Ground state of a quantum graph with two independent loops and five Dirichlet ends

The wires are AB, AC, AD, DE, DF, FG, FH, FI, GJ, GL, HI, JK, JL, CO, CO, HO, IO, LO of length 1. On each, the Hamiltonian is −d²/dx². At an end marked O, ψ = 0. At the vertices A to L, ψ is continuous and its outgoing slopes add up to zero. Bound the lowest level λ₁.

Bounds are rounded outwards (lower ones down, upper ones up), and the tabulated energies are rounded up. Gaps come from the printed bounds.

The total length is 18, and cutting AB, DE or JK would isolate a part from O, so rearrangement onto an interval with one free end gives λ₁ ≥ π²/1296 ≥ 0.00761.

The torsion function w solves −w″ = 1. Its vertex values, named after the vertices, obey Σ(own − neighbour's)/ℓ = Σℓ/2, summed over a vertex's wires, of lengths ℓ:

6A − 2B − 2C − 2D = 3
−2A + 2B = 1
−2A + 6C = 3
−2A + 6D − 2E − 2F = 3
−2D + 2E = 1
−D + 4F − G − H − I = 2
−2F + 6G − 2J − 2L = 3
−2F + 6H − 2I = 3
−2F − 2H + 6I = 3
−2G + 6J − 2K − 2L = 3
−2J + 2K = 1
−2G − 2J + 6L = 3

So (A, B, C, D, E, F, G, H, I, J, K, L) = (1932, 2118, 830, 2290, 2476, 1904, 2120, 1231, 1231, 2254, 2440, 1644)/372.

wire | ℓ | w, with x from the first end | maximum | ∫w | ∫w²
AB | 1 | 161/31 + x − x²/2 | 5.694 at B | 5.5269 | 30.57
AC | 1 | 161/31 − 229x/93 − x²/2 | 161/31 at A | 3.7957 | 15.14
AD | 1 | 161/31 + 136x/93 − x²/2 | 6.156 at D | 5.7581 | 33.23
DE | 1 | 1145/186 + x − x²/2 | 6.656 at E | 6.4892 | 42.13
DF | 1 | 1145/186 − 50x/93 − x²/2 | 6.156 at D | 5.7204 | 32.81
FG | 1 | 476/93 + 67x/62 − x²/2 | 5.699 at G | 5.4919 | 30.19
FH | 1 | 476/93 − 487x/372 − x²/2 | 5.118 at F | 4.2970 | 18.74
FI | 1 | 476/93 − 487x/372 − x²/2 | 5.118 at F | 4.2970 | 18.74
GJ | 1 | 530/93 + 80x/93 − x²/2 | 6.069 at x = 80/93 | 5.9624 | 35.56
GL | 1 | 530/93 − 145x/186 − x²/2 | 5.699 at G | 5.1425 | 26.58
HI | 1 | 1231/372 + x/2 − x²/2 | 3.434 at x = 1/2 | 3.3925 | 11.51
JK | 1 | 1127/186 + x − x²/2 | 6.559 at K | 6.3925 | 40.89
JL | 1 | 1127/186 − 106x/93 − x²/2 | 6.059 at J | 165/31 | 28.56
CO | 1 | 415/186 − 161x/93 − x²/2 | 2.231 at C | 1.1989 | 1.85
CO | 1 | 415/186 − 161x/93 − x²/2 | 2.231 at C | 1.1989 | 1.85
HO | 1 | 1231/372 − 1045x/372 − x²/2 | 3.309 at H | 1.7379 | 3.93
IO | 1 | 1231/372 − 1045x/372 − x²/2 | 3.309 at I | 1.7379 | 3.93
LO | 1 | 137/31 − 243x/62 − x²/2 | 137/31 at L | 2.2930 | 6.89

For a positive function, the least value of −w″/w is a lower bound (Barta), so λ₁ ≥ 1/max w ≥ 0.1502. As a trial state, w gives λ₁ ≤ ∫w/∫w² ≈ 75.76/383.1, at most 0.1978.

Grounding one more vertex (ψ = 0 there) gives a lowest level of at most λ₂. The new torsion function peaks at 88/15 for A, 6.186 for B, 260/41 for C, 100/19 for D, 275/47 for E, 4 for F, 39/8 for G, 5.611 for H, 5.611 for I, 5.523 for J, 6 for K and 5.652 for L. With F grounded it has A = 3, B = 7/2, C = 3/2, D = 5/2, E = 3, G = 5/2, H = 3/4, I = 3/4, J = 7/2, K = 4, L = 5/2 and peaks at K, so Barta gives λ₂ ≥ 0.250.

With more digits, the energy of w is 75.7554/383.117 ≈ 0.197734, and its variance is 18/383.117 − 0.197734² ≈ 0.007884. Temple's bound is 0.197734 − 0.007884/(0.25 − 0.197734), so λ₁ ≥ 0.0468, no better than Barta's 0.1502. Each further step solves −v″ = w and replaces w by v. The table gives its energy and variance, and Temple's bound both with λ₂ ≥ 0.25 and with λ₂ ≥ 0.354, which an exact count of levels proves.

step | upper | variance | lower, with 0.25 | with 0.354 | smaller gap/upper | time so far
1 | 0.19774 | 0.007884 | 0.0468 | 0.1472 | 26% | <1 ms
2 | 0.194486 | 8.2×10⁻⁵ | 0.19300 | 0.19397 | 0.27% | 3 ms
3 | 0.1943576 | 6.2×10⁻⁶ | 0.194246 | 0.194318 | 0.020% | 5 ms
4 | 0.1943371 | 1.317×10⁻⁶ | 0.1943134 | 0.1943288 | 0.0043% | 8 ms